Dy³⁹⁺ with a weaker or stronger exclusion principle

Dy³⁹⁺ (cobalt-like dysprosium) has 27 electrons and a fixed nucleus, with H = Σᵢ(−½∇ᵢ² − 66/rᵢ) + W (continuum, nonrelativistic, atomic units), where W sums 1/rᵢⱼ over 351 pairs. Suppose that the electrons were fermions with g spin states: g = 2 is the real case, and g = 27 has the same lowest energy as bosons. Bound the lowest energy E(g) for g = 1, 2, 4, 6, 8 and 27.

Bounds on energies and on their ratios are rounded outwards (lower ones down, upper ones up). Gaps and percentages come from the printed numbers.

Without W, shell n holds gn² particles at −2178/n²:

g | shell populations | Σ 1/(2n²) | E(g) ≥
1 | 1, 4, 9, 13 | 61/32 | −8304
2 | 2, 8, 17 | 53/18 | −12826
4 | 4, 16, 7 | 79/18 | −19118
6 | 6, 21 | 45/8 | −24503
8 | 8, 19 | 51/8 | −27770
27 | 27 | 27/2 | −58806

Smearing the 27 electrons to Gaussians of width s lowers their repulsion, and their difference from a screening charge (charges q shaped like exp(−r²/a²)) has a positive Coulomb energy. Dropping that square gives Onsager's inequality W ≥ Σᵢu(rᵢ) − D, with u(r) = maxₛ[Σq erf(r/√(a² + s²))/r − 1/(√(2π)s)] and D = ΣΣqq′/√(π(a² + a′²)). That leaves independent electrons, whose lowest levels we add up. This holds for every g, with g(2l + 1) places in each level of −½∇² − 66/r + u.

For g = 1, (q, a) = (1.1, 0.031), (3.2, 0.071), (7.9, 0.16), (14.7, 0.36) gives D ≤ 1270.36 and, per electron, the lower bounds 1s −2019.46, 2s −416.55, 2p³ −410.05, 3s −149.56, 3p³ −145.92, 3d⁵ −138.78, 4s −71.73, 4p³ −69.84, 4d⁵ −66.22, 4f⁴ −61.35, so E(1) ≥ −5805.13 − 1270.36 ≥ −7076. Hartree–Fock for 1s 2s 2p³ 3s 3p³ 3d⁵ 4s 4p³ 4d⁵ 4f⁴ gives E(1) ≤ −6996.

For g = 2, (q, a) = (1.6, 0.022), (5.1, 0.06), (9.2, 0.14), (11.1, 0.23) gives D ≤ 2066.57 (the unrounded sum of self-energies near 46.4, 173, 241, 214 and cross terms near 144, 117, 86.7, 348, 269, 428) and, per electron, the lower bounds 1s² −1933.88, 2s² −368.99, 2p⁶ −356.54, 3s² −129.55, 3p⁶ −123.94, 3d⁹ −113.48, so E(2) ≥ −8769.04 − 2066.57 ≥ −10836. Hartree–Fock for [Ar] 3d⁹ gives E(2) ≤ −10663.

For g = 4, (q, a) = (2.1, 0.016), (3.1, 0.037), (12.9, 0.08), (8.7, 0.22) gives D ≤ 3020.38 and, per electron, the lower bounds 1s⁴ −1826.94, 2s⁴ −331.36, 2p¹² −310.77, 3s⁴ −121.37, 3p³ −114.44, so E(4) ≥ −13191.24 − 3020.38 ≥ −16212. Hartree–Fock for 1s⁴ 2s⁴ 2p¹² 3s⁴ 3p³ gives E(4) ≤ −15897.

For g = 6, (q, a) = (1.8, 0.013), (3.4, 0.024), (12.8, 0.069), (9, 0.12) gives D ≤ 4176.29 and, per electron, the lower bounds 1s⁶ −1736.86, 2s⁶ −298.37, 2p¹⁵ −272.72, so E(6) ≥ −16302.18 − 4176.29 ≥ −20479. Hartree–Fock for 1s⁶ 2s⁶ 2p¹⁵ gives E(6) ≤ −20027.

For g = 8, (q, a) = (2.2, 0.012), (4.7, 0.023), (11, 0.069), (9.1, 0.12) gives D ≤ 4558.97 and, per electron, the lower bounds 1s⁸ −1695.41, 2s⁸ −294.24, 2p¹¹ −267.78, so E(8) ≥ −18862.78 − 4558.97 ≥ −23422. Hartree–Fock for 1s⁸ 2s⁸ 2p¹¹ gives E(8) ≤ −22896.

For g = 27, (q, a) = (3.7, 0.0097), (14.6, 0.02), (8.6, 0.039) gives D ≤ 12439.73 (the unrounded sum of self-energies near 563, 4252, 757 and cross terms near 2742, 893, 3233) and, per electron, the lower bounds 1s²⁷ −1275.42, so E(27) ≥ −34436.34 − 12439.73 ≥ −46877. Hartree–Fock for 1s²⁷ gives E(27) ≤ −45344. By hand, 27 copies of exp(−ζr) with ζ = 66 − 5 × 26/16 = 57.875 give −27ζ²/2 ≤ −45218.

Each gap, split by evaluating the steps in the determinant, against its exchange and self-interaction energy X (uncertified):

g | gap | gap/upper bound's size | smearing loss | dropped square | the rest | X | gap/X
1 | 80 | 1.1% | 30 | 49 | 1 | 146 | 0.55
2 | 173 | 1.6% | 77 | 94 | 2 | 188 | 0.92
4 | 315 | 2.0% | 144 | 167 | 4 | 230 | 1.4
6 | 452 | 2.3% | 206 | 242 | 4 | 273 | 1.7
8 | 526 | 2.3% | 237 | 285 | 4 | 287 | 1.8
27 | 1533 | 3.4% | 638 | 881 | 14 | 478 | 3.2

Thomas–Fermi theory would make E proportional to g^(2/3), which ratios of the bounds can test.

g | (g/2)^(2/3) | E(g)/E(2), certified | that scaling is
1 | 0.630 | 0.645 to 0.664 | too small
4 | 1.587 | 1.467 to 1.521 | too large
6 | 2.080 | 1.848 to 1.921 | too large
8 | 2.520 | 2.112 to 2.197 | too large
27 | 5.670 | 4.184 to 4.397 | too large

So the exclusion principle costs Dy³⁹⁺ between 34508 and 36214 hartree.